Forces and potentials from energy bounds for ¹Σg⁺, ³Σu⁺ and ¹Σu⁺ in BeHe₂⁶⁺ (line, R = 1.5 bohr)

Two electrons move in the continuum around fixed nuclei: He(1), Be and He(2) lie on a line in that order, with spacing R, where R = 1.5. In atomic units Ĥ = h₁ + h₂ + 1/r₁₂, with h = −∇²/2 − 2/r_He(1) − 4/r_Be − 2/r_He(2). Energies omit the nuclear repulsion, 2·8/1.5 + 4/3 = 12. The point group is D∞h, of whose rotations about the z axis only multiples of 45° are used to sort the states. In each of the sectors ¹Σg⁺ (totally symmetric), ³Σu⁺ (transforming like z) and ¹Σu⁺, the levels are E₀ ≤ E₁ ≤ …, with each multiplet counted once. What does an enclosure of E₀ prove about the exact state?

Bounds are rounded outwards (lower ones and ρ down, upper ones up), and the factor 2λ + 2c − s is rounded up. Relative widths come from the printed numbers.

Certified lower bounds on the levels of h include −10.674 (1σg), −5.593 (1σu), −5.320 (2σg), −3.623 (3σg), −3.390 (2σu) and −2.430 (3σu). Their sums bound the levels of Ĥ, as the repulsion is positive. Bazley's projection, 1/r₁₂ ≥ (Q r₁₂ Q)⁻¹ with Q spanned by the pairs of 45 orbitals, restores part of it:

sector | some low configurations without repulsion | Bazley's E₀ ≥ | Bazley's E₁ ≥
¹Σg⁺ | (1σg)² −21.348, 1σg 2σg −15.994, 1σg 3σg −14.297 | −19.192 | −15.198
³Σu⁺ | 1σg 1σu −16.267, 1σg 2σu −14.064, 1σg 3σu −13.104 | −15.480 | −13.248
¹Σu⁺ | 1σg 1σu −16.267, 1σg 2σu −14.064, 1σg 3σu −13.104 | −15.433 | −13.152

A normalized ψ of K correlated Gaussians has λ = ⟨Ĥ⟩ and r = (Ĥ − λ)ψ. Even with half its kinetic energy, h is certified to stay above −21. So with T the electrons' kinetic energy and any s > 0, Ĥ + c ≥ (T + s)/2 for c = 42 + s/2. Given ρ ≤ E₁ and μ ≥ ⟨r|(Ĥ + c)⁻¹|r⟩, the weighted Temple inequality bounds λ − E₀ by ε = μ(ρ + c)/(ρ − λ). Where Bazley's bound on E₀ is closer, ε is the distance to that. The part χ of ψ orthogonal to the exact state lies above ρ and has ⟨χ|Ĥ − E₀|χ⟩ ≤ ε, so ‖χ‖² ≤ b = ε/(ρ − λ) and ⟨χ|T|χ⟩ ≤ τ = 2ε + (2λ + 2c − s)b. By hydrogen's inequality ⟨χ|1/r|χ⟩ ≤ ‖χ‖‖∇χ‖, its 1/r₁₂ is at most √(bτ), and its Σ1/r over both electrons twice that. For an operator A ≥ 0, √⟨A⟩ obeys the triangle inequality, so the exact mean lies between the two values (√⟨ψ|A|ψ⟩ ± √⟨χ|A|χ⟩)², once the larger is divided by 1 − b. Each step is rounded outwards, with μ covering the rounding of λ, and each ± has one more unit in its last digit for the rounding of the root before it.

¹Σg⁺ has ρ = −15.198, s = 10 and c = 47. Some smaller bases give:

K | λ | μ | ε | b | τ | √(T in ψ) ± √τ | exact T
16 | −18.9998 | 0.00521 | 0.0436 | 0.0115 | 0.617 | 3.688 ± 0.787 | [8, 21]
32 | −19.00191 | 0.000472 | 0.00395 | 0.00104 | 0.0558 | 3.687 ± 0.238 | [11.8, 15.5]
64 | −19.002081 | 2.31×10⁻⁵ | 0.000194 | 5.10×10⁻⁵ | 0.00274 | 3.6873 ± 0.0525 | [13.21, 13.99]

At K = 128 (12 s), λ = −19.0020888 and μ = 1.83×10⁻⁶. Rounding up, ε = 0.0000153, b = 0.0000153/3.8040888 = 4.03×10⁻⁶, τ = 2·0.0000153 + 46.00·4.03×10⁻⁶ = 0.000216 and √(bτ) = 2.96×10⁻⁵.

A | mean in ψ | its root ± √(bound in χ) | exact mean | relative width
T | 13.59638 | 3.6873 ± 0.0148 | [13.48, 13.71] | 1.7%
1/r₁₂ | 2.180125 | 1.47652 ± 0.00546 | [2.164, 2.197] | 1.5%
Σ1/r_He(1) | 1.341873 | 1.15839 ± 0.00771 | [1.324, 1.360] | 2.7%
Σ1/r_Be | 7.352776 | 2.71160 ± 0.00771 | [7.311, 7.395] | 1.1%

³Σu⁺ has ρ = −13.248, s = 10 and c = 47. Some smaller bases give:

K | λ | μ | ε | b | τ | √(T in ψ) ± √τ | exact T
32 | −15.4687 | 0.00168 | 0.0113 | 0.00509 | 0.293 | 3.200 ± 0.543 | [7.0, 14.1]
64 | −15.46942 | 0.000138 | 0.00210 | 0.000946 | 0.0545 | 3.200 ± 0.235 | [8.7, 11.9]
128 | −15.469473 | 1.06×10⁻⁵ | 0.000162 | 7.30×10⁻⁵ | 0.00420 | 3.2005 ± 0.0650 | [9.83, 10.67]

At K = 256 (39 s), λ = −15.4694771 and μ = 2.06×10⁻⁶. Rounding up, ε = 0.0000313, b = 0.0000313/2.2214771 = 1.41×10⁻⁵, τ = 2·0.0000313 + 53.07·1.41×10⁻⁵ = 0.000811 and √(bτ) = 0.000107.

A | mean in ψ | its root ± √(bound in χ) | exact mean | relative width
T | 10.24289 | 3.2005 ± 0.0286 | [10.06, 10.43] | 3.6%
1/r₁₂ | 0.76211 | 0.8730 ± 0.0105 | [0.743, 0.781] | 5.0%
Σ1/r_He(1) | 1.84138 | 1.3570 ± 0.0148 | [1.801, 1.882] | 4.4%
Σ1/r_Be | 4.77724 | 2.1857 ± 0.0148 | [4.71, 4.85] | 2.9%

¹Σu⁺ has ρ = −13.152, s = 10 and c = 47. Some smaller bases give:

K | λ | μ | ε | b | τ | √(T in ψ) ± √τ | exact T
32 | −15.4143 | 0.00190 | 0.0187 | 0.00827 | 0.478 | 3.220 ± 0.693 | [6.3, 15.5]
64 | −15.41505 | 0.000144 | 0.00216 | 0.000955 | 0.0551 | 3.220 ± 0.236 | [8.9, 12.0]
128 | −15.415110 | 1.10×10⁻⁵ | 0.000165 | 7.30×10⁻⁵ | 0.00422 | 3.2203 ± 0.0651 | [9.95, 10.80]

At K = 256 (33 s), λ = −15.4151139 and μ = 2.20×10⁻⁶. Rounding up, ε = 0.0000330, b = 0.0000330/2.2631139 = 1.46×10⁻⁵, τ = 2·0.0000330 + 53.17·1.46×10⁻⁵ = 0.000843 and √(bτ) = 0.000111.

A | mean in ψ | its root ± √(bound in χ) | exact mean | relative width
T | 10.37039 | 3.2203 ± 0.0292 | [10.18, 10.56] | 3.7%
1/r₁₂ | 0.79155 | 0.8897 ± 0.0107 | [0.772, 0.811] | 4.9%
Σ1/r_He(1) | 1.85690 | 1.3627 ± 0.0150 | [1.816, 1.899] | 4.5%
Σ1/r_Be | 4.78737 | 2.1880 ± 0.0150 | [4.72, 4.86] | 2.9%

The total energy E is E₀ ∈ [λ − ε, λ] plus the centres' own 12. The virial theorem gives the force on a uniform stretch, −R dE/dR = E + ⟨T⟩:

state | E | E + ⟨T⟩ | dE/dR | the frame tends to
¹Σg⁺ | [−7.0022, −7.0020] | [6.4778, 6.7080] | [−4.48, −4.31] | expand
³Σu⁺ | [−3.4696, −3.4694] | [6.5904, 6.9606] | [−4.65, −4.39] | expand
¹Σu⁺ | [−3.4152, −3.4151] | [6.7648, 7.1449] | [−4.77, −4.50] | expand

The exact means are ordered (with overlapping ones in braces) as follows.
T: {³Σu⁺, ¹Σu⁺} < ¹Σg⁺
1/r₁₂: {³Σu⁺, ¹Σu⁺} < ¹Σg⁺
Σ1/r_He(1): ¹Σg⁺ < {³Σu⁺, ¹Σu⁺}
Σ1/r_Be: {³Σu⁺, ¹Σu⁺} < ¹Σg⁺